The Ising ferromagnet in a field on a three-dimensional net with coordination 4, from its Lee–Yang zeros

The infinite net has sites A, B, C and D in each cell (r₁,r₂,r₃). The bonds are A–C, A–C(0,1,−1), A–D, A–D(0,−1,−1), B–C(1,0,0), B–C(1,0,−1), B–D, B–D(0,0,−1) and their translates, where a bare letter means cell 0. Relative to all spins up, each bond of unlike spins has weight u = e^(−2βJ) = 2/3, and each down spin z = e^(−2βh) = 1/2. Bound p = lim (ln Z)/N per site.

Bounds, including that on the zeros' angle, are rounded outwards (lower ones down, upper ones up). Gaps come from the printed numbers.

By Lee and Yang all zeros lie at z = e^(iθ), so p is the mean of g(x) = ½ ln(1/4 + (1/2)x) over x = 2 − 2cos θ in [0, 4], and g's derivatives alternate in sign. The cluster expansion p = Σ bₖzᵏ gives cₖ = ⟨cos kθ⟩ = −k bₖ, and then ⟨x⟩ = 2 − 2c₁, ⟨x²⟩ = 6 − 8c₁ + 2c₂, and so on.

A cell has four sites of coordination 4, eight bonds, no triangles and one four-ring. Expanding the density of down spins on Weitz's tree of self-avoiding walks gives:
b₁ = u⁴, so c₁ = −16/81
b₂ = 2u⁶ − (5/2)u⁸, so c₂ ≈ −0.1561
b₃ = 6u⁸ − 16u¹⁰ + (31/3)u¹², so c₃ ≈ −0.1089
b₄ = (1/4)u⁸ + 21u¹⁰ − (179/2)u¹² + 121u¹⁴ − 53u¹⁶, so c₄ ≈ −0.07166
b₅ = 2u¹⁰ + 79u¹² − 484u¹⁴ + 1022u¹⁶ − 926u¹⁸ + (1536/5)u²⁰, so c₅ ≈ −0.03688
b₆ = 13u¹² + 306u¹⁴ − 2583u¹⁶ + (22712/3)u¹⁸ − 10599u²⁰ + 7220u²² − (11567/6)u²⁴, so c₆ ≈ −0.009657
The next cₖ are about 0.00902, 0.0198, 0.0241, 0.0232, 0.0192.

For k = 0, 1, …, the moments mₖ = ⟨xᵏ⟩ begin 1, 194/81, 47686/6561, then about 24.2708, 84.9819, 305.944. The means of (4 − x)xᵏ begin 130/81, 15170/6561, 2551780/531441, then about 12.1012, 33.9836. These means, and the rules and series below, use the unrounded cₖ.

A Gauss, Radau or Lobatto rule replaces the spectrum by a few weighted nodes with the same moments up to order K, fixing none, one or both ends of x's range as nodes. The others are the roots of a polynomial that is orthogonal under the weight which vanishes at those ends. The rule integrates a Hermite interpolant of g, whose remainder has one sign, so rules with a node at 0 give lower bounds and the others upper bounds.
K = 1: Lobatto gives (65/162) g(0) + (97/162) g(4) ≈ −0.2781 + 0.2428, so p ≥ −0.036.
   Gauss gives g(194/81), so p ≤ 0.185.
K = 2: Radau gives 0.21075 g(0) + 0.78925 g(3.0346) ≈ −0.1461 + 0.2247, so p ≥ 0.078.
   Radau gives (338/539) g(1.441) + (201/539) g(4) ≈ −0.009 + 0.151, so p ≤ 0.142.
K = 3: Lobatto gives 0.1229 g(0) + 0.5789 g(2.077) + 0.2982 g(4) ≈ −0.085 + 0.073 + 0.121, so p ≥ 0.109.
   Gauss, from the roots of 439587x² − 1969596x + 1522342, gives 0.4380 g(0.9930) + 0.5620 g(3.488) ≈ −0.064 + 0.194, so p ≤ 0.130.
K = 4: Radau, from the roots of x² − 5.1151x + 5.3888, gives 0.07531 g(0) + 0.44832 g(1.4841) + 0.47637 g(3.6310) ≈ −0.05220 − 0.00179 + 0.17277, so p ≥ 0.1187.
   Radau, from the roots of 1288143x² − 4540509x + 2687423, gives 0.3258 g(0.7525) + 0.4454 g(2.772) + 0.2288 g(4) ≈ −0.0762 + 0.1096 + 0.0928, so p ≤ 0.1262.

Gaps are relative to the last row's midpoint, p ≈ 0.124, and K = 9 is skipped.
K | p ≥ | p ≤ | gap/p
5 | 0.1221 | 0.1249 | 2.3%
6 | 0.1233 | 0.1245 | 0.97%
7 | 0.12385 | 0.12427 | 0.34%
8 | 0.12403 | 0.12420 | 0.14%
10 | 0.124138 | 0.124165 | 0.022%
11 | 0.124149 | 0.124161 | 0.0097%
These rules and 11 exact moments took 6 s. Up to K = 1 the lower rules don't beat the trivial p ≥ 0. The cluster expansion begins 8/81 + 128/6561 + 7232/1594323 + 48196/43046721 ≈ 0.1239. Over a range of z, K = 8 gives:
z | p ≥ | p ≤
1/10 | 0.020571 | 0.020572
1/4 | 0.054904 | 0.054905
1/2 | 0.12403 | 0.12420
3/4 | 0.2111 | 0.2148
9/10 | 0.267 | 0.282

The magnetization is M = ⟨(3/4)/(1/4 + (1/2)x)⟩. That function's derivatives have the opposite signs, so the K = 11 rules swap sides and give 0.68606 ≤ M ≤ 0.68629. The lowest node of the upper rule for p, x = 0.315, proves that zeros come within 0.569 radians of z = 1.